Slicing a valley into transverse oscillators

(a) A particle in two dimensions has H = −∇² + V with V = x⁴ + 16x²y² (ħ²/2m = 1). E₀ is its lowest energy. Bound E₀ from below by solving for y at fixed x, and from above by a trial state.
(b) As in (a), with V = 3x⁴ + 16x²y².

Bounds are rounded outwards (lower ones down, upper ones up). Gaps and percentages come from the rounded numbers as printed.

(a) At fixed x the y oscillator has energy at least 4|x|. So E₀ is at least the lowest level of a particle on the line, for which now V = x⁴ + 4x on x > 0, reflected evenly. Its ground state is even, so work on x > 0. For real W(x), integrating ‖ψ′ + Wψ‖² by parts gives H = A†A + U, with A = d/dx + W and U = V + W′ − W² (W(0) = 0 leaves no boundary term). As A†A ≥ 0, E₀ ≥ inf U, and a number lies under U if the difference can be written with no negative term.

With W = ax, U = x⁴ − a²x² + 4x + a, and inf U is largest near a = 2.18. For W = 11x/5,
  W′ = 11/5 and W² = 121x²/25
  U = x⁴ − 121x²/25 + 4x + 11/5
  U − 2 = x⁴ − 121x²/25 + 4x + 1/5 = (x − 13/10)²(x² + 13x/5 + 47/500) + (17/125)(x − 11/20)² ≥ 0
so E₀ ≥ 2.

With W = bx² + ax, U = (1 − b²)x⁴ − 2abx³ − a²x² + (2b + 4)x + a, and inf U is largest near a = 2.54 and b = −0.817. For W = 5x/2 − x²,
  W′ = 5/2 − 2x and W² = x⁴ − 5x³ + 25x²/4
  U = 5x³ − 25x²/4 + 2x + 5/2
  U − 5/2 = 5x³ − 25x²/4 + 2x = 5x(x − 5/8)² + 3x/64 ≥ 0
so E₀ ≥ 5/2 = 2.5.

Upper bound, in the plane. Under ψ², let x and y be independent Gaussians with variances α and β, and means 0. The Gaussian has ⟨H⟩ = 1/(4α) + 1/(4β) + 3α² + 16αβ, and α = 1/4 and β = 1/4 give E₀ ≤ 1 + 1 + 3/16 + 1 = 51/16 < 3.19.

So 2.50 ≤ E₀ ≤ 3.19, a gap of 23% of the zero-point energy. Numerically (uncertified) E₀ ≈ 3.000. On the same scale the lower bounds 2.00 and 2.50 miss it by 33% and 17%, and the upper by 6.3%. The problem on the line has its level near 2.774, so slicing causes 45% of the best lower bound's miss.

(b) At fixed x the y oscillator has energy at least 4|x|. So E₀ is at least the lowest level of a particle on the line, for which now V = 3x⁴ + 4x on x > 0, reflected evenly.

With W = ax, U = 3x⁴ − a²x² + 4x + a, and inf U is largest near a = 2.62. For W = 13x/5,
  W′ = 13/5 and W² = 169x²/25
  U = 3x⁴ − 169x²/25 + 4x + 13/5
  U − 13/5 = 3x⁴ − 169x²/25 + 4x = 3x²(x − 1)² + 6x(x − 61/75)² + 58x/1875 ≥ 0
so E₀ ≥ 13/5 = 2.6.

Upper bound, in the plane. The Gaussian has ⟨H⟩ = 1/(4α) + 1/(4β) + 9α² + 16αβ, and α = 1/6 and β = 1/3 give E₀ ≤ 3/2 + 3/4 + 1/4 + 8/9 = 61/18 < 3.39.

So 2.60 ≤ E₀ ≤ 3.39, a gap of 24% of the zero-point energy. Numerically (uncertified) E₀ ≈ 3.252. On the same scale the lower bound misses it by 20%, and the upper by 4.2%. The problem on the line has its level near 3.029, so slicing causes 34% of the best lower bound's miss.